The lowest ¹Pᵉ level of charges −1, −1, +4/3 with masses 1, 1, ∞, by a spectral homotopy

Particles 1, 2 and 3 have charges −1, −1, +4/3 and masses 1, 1, ∞, and move in continuous space. The first two are identical, with spin ½. With ħ = 1,
H = p₁²/2 + p₂²/2 − 4/(3r₁) − 4/(3r₂) + 1/r₁₂,
where r₁ and r₂ are measured from particle 3.
The ¹Pᵉ sector has L = 1, even parity and symmetry in the positions of 1 and 2. It has no s orbitals, so its continuum starts at E∞ = −2/9, the 2p energy of the pair (1, 3). Enclose its lowest level E₁, relative to the binding energy B₁ = E∞ − E₁, taking the bound on E₂ from a homotopy.

Bounds and the final ranges are rounded outwards (lower ends down, upper ends up), but Ritz values along the path to the nearest. Gaps, shortfalls and margins come from the printed numbers, unless stated otherwise.

The start. Dropping 1/r₁₂ leaves the hydrogenic H(0), whose lowest ¹Pᵉ levels are at least −0.32099 (2p3p), −0.27778 (2p4p), −0.25778 (2p5p), −0.24692 (2p6p), −0.24037 (2p7p), −0.23612 (2p8p), −0.23320 (2p9p), −0.23112 (2p10p) and −0.22957 (2p11p).

The homotopy. H(t) = H(0) + t × 1/r₁₂ increases with t, so a lower bound on a level holds for all later t. Each step picks a t at which level j is still under the known bound ρ on level j + 1, and bounds level j by Temple's inequality, Eⱼ ≥ ⟨H⟩ − σ²/(ρ − ⟨H⟩), for a function of 101 terms with variance σ². It starts from H(0)'s level 9, and rounds each bound down:
t | known | ⟨H(t)⟩ | σ² | new
0.125 | E₉ ≥ −0.22957 | −0.229618 | 2.56e-10 | E₈ ≥ −0.22963
0.25 | E₈ ≥ −0.22963 | −0.229691 | 6.24e-10 | E₇ ≥ −0.22971
0.38 | E₇ ≥ −0.22971 | −0.229728 | 7.56e-10 | E₆ ≥ −0.22977
0.51 | E₆ ≥ −0.22977 | −0.229804 | 6.16e-10 | E₅ ≥ −0.22983
0.645 | E₅ ≥ −0.22983 | −0.229850 | 3.94e-10 | E₄ ≥ −0.22987
0.78 | E₄ ≥ −0.22987 | −0.229986 | 3.74e-10 | E₃ ≥ −0.22999
0.925 | E₃ ≥ −0.22999 | −0.230023 | 9.16e-10 | E₂ ≥ −0.23006
So the index falls from 9 to 2, and that level's Ritz value at t = 1 is −0.22772.

The lowest Ritz values along the path, in the homotopy's space of 101 terms:
t | E₁ | E₂ | E₃ | E₄ | E₅
0 | −0.32099 | −0.27778 | −0.25778 | −0.24691 | −0.24036
0.25 | −0.29516 | −0.26177 | −0.24709 | −0.23931 | −0.23468
0.5 | −0.27188 | −0.24795 | −0.23804 | −0.23294 | −0.22997
0.75 | −0.25140 | −0.23647 | −0.23074 | −0.22789 | −0.22627
1 | −0.23441 | −0.22772 | −0.22538 | −0.22428 | −0.22362

Temple and Lehmann. Take the bound on E₂ as ρ = −0.23006. No level lies between E₁ and ρ, so (H − E₁)(H + 0.23006) ≥ 0. Any ψ with ⟨H⟩ < −0.23006 and variance σ² then gives E₁ ≥ ⟨H⟩ − σ²/(−0.23006 − ⟨H⟩). Temple's bound uses the lowest Rayleigh–Ritz function, and Lehmann's the function that maximizes the right-hand side, among
ψ = AP(Ω) exp(−0.667r₁ − 0.23r₂) + AP(Ω − 2) exp(−0.77r₁ − 0.77r₂) + (1 ↔ 2),
where wⱼ = xⱼ + iyⱼ, A = w₁z₂ − z₁w₂, and each P(n) is any polynomial of degree n in r₁, r₂, r₁₂ (absent for n < 0). For φ = A exp(−0.667r₁ − 0.23r₂), with θᵢ the angle at particle i,
Hφ/φ ≈ −0.24889 + 6.67e-4/r₁ − 0.873/r₂ + 1/r₁₂,
[H, r₁₂]φ/φ ≈ −4/r₁₂ + 0.667 cos θ₁ + 0.23 cos θ₂,
so a factor 1 + 0.25r₁₂ cancels φ's pole at r₁₂ = 0. In ψ the exchange term adds a node there, which changes that factor to 1 + (1/6)r₁₂. The table gives the Ritz upper bound, that function's variance, the two lower bounds, and the gap from Lehmann to Ritz.
Ω | terms | Ritz | σ² | Temple | Lehmann | gap/B₁ | seconds
0 | 1 | −0.225 | 0.00104 | – | – | – | 0.01
1 | 4 | −0.2340 | 3.07e-5 | −0.2418 | −0.2390 | 0.41 | 0.01
2 | 10 | −0.23437 | 3.622e-6 | −0.23522 | −0.23461 | 0.020 | 0.01
3 | 21 | −0.234409 | 6.58e-7 | −0.23457 | −0.234442 | 0.0027 | 0.04
4 | 38 | −0.2344124 | 2.40e-8 | −0.2344180 | −0.2344151 | 2.2e-4 | 0.07
6 | 97 | −0.2344125428 | 1.85e-10 | −0.234412586 | −0.234412569 | 2.1e-6 | 0.4
Up to Ω = 0 the Ritz value exceeds −0.23006, so no lower bound is given. At Ω = 2, by the unrounded values, Lehmann gives up about 4.2e-5 in ⟨H⟩ to cut σ² from 3.622e-6 to 1.17e-6. Interval arithmetic certifies −0.234412569 ≤ E₁ ≤ −0.2344125428, and the upper bound gives the scale B₁ ≈ 0.01219.

A certificate of 8 terms:
ψ = (1 + 0.16r₁ + 0.32r₁₂ + 0.11r₂² − 0.077r₁r₂ + 0.068r₁r₁₂ − 0.0041r₂³ + 0.00012r₂⁴) A exp(−0.667r₁ − 0.23r₂) + (1 ↔ 2)
has ⟨H⟩ ≈ −0.234390 and σ² ≈ 1.037e-6. Subtracting 1.037e-6/0.00433 gives E₁ ≥ −0.23463, which is 0.018 B₁ short of the upper bound. Refitting without each term in turn, with unrounded coefficients, multiplies the shortfall by 2.4, 1.8, 17, 9.5, 9.9, 12, 2.3, 2.3.

Where the slack in E₁ is. By quadrature, each range of the larger distance holds these shares of the Ritz function's probability and variance:
max(r₁, r₂) | probability at Ω = 4 | σ² at Ω = 2 | σ² at Ω = 4
below 2 | < 0.1% | 1.9% | 12.1%
2 to 5 | 0.1% | 41.2% | 45.5%
5 to 20 | 61.8% | 39.7% | 30.9%
20 to 50 | 38.0% | 17.0% | 8.5%
above 50 | 0.1% | 0.2% | 3.0%

What the starting level buys:
start at t = 0 | steps in t | E₂ ≥ | margin over E₁'s upper bound, in B₁
E₂ ≥ −0.27778 | none | −0.27778 | too low
E₃ ≥ −0.25778 | 0.315 | −0.25798 | too low
E₄ ≥ −0.24692 | 0.25, 0.515 | −0.24721 | too low
E₅ ≥ −0.24037 | 0.21, 0.425, 0.65 | −0.24077 | too low
E₆ ≥ −0.23612 | 0.18, 0.365, 0.55, 0.75 | −0.23651 | too low
E₇ ≥ −0.2332 | 0.16, 0.315, 0.48, 0.645, 0.82 | −0.23374 | 0.055
E₈ ≥ −0.23112 | 0.14, 0.28, 0.425, 0.57, 0.72, 0.88 | −0.23161 | 0.23
E₉ ≥ −0.22957 | 0.125, 0.25, 0.38, 0.51, 0.645, 0.78, 0.925 | −0.23006 | 0.36
For comparison, Bazley's method, which replaces 1/r₁₂ by the inverse of the matrix of r₁₂ on 7 hydrogenic states, gives E₂ ≥ −0.23112, a margin of 0.27 B₁.

What follows. Far out, the outer particle feels −1/(3r), so B = 1/(18ν²) defines an effective quantum number ν. The last 2 columns show how far each lower bound falls short of the best upper one, divided by that level's scale.
k | Bₖ | ν | H(0) | Lehmann
1 | 0.0121903205 to 0.0121903468 | 2.134 to 2.135 | 7.1 | 2.1e-6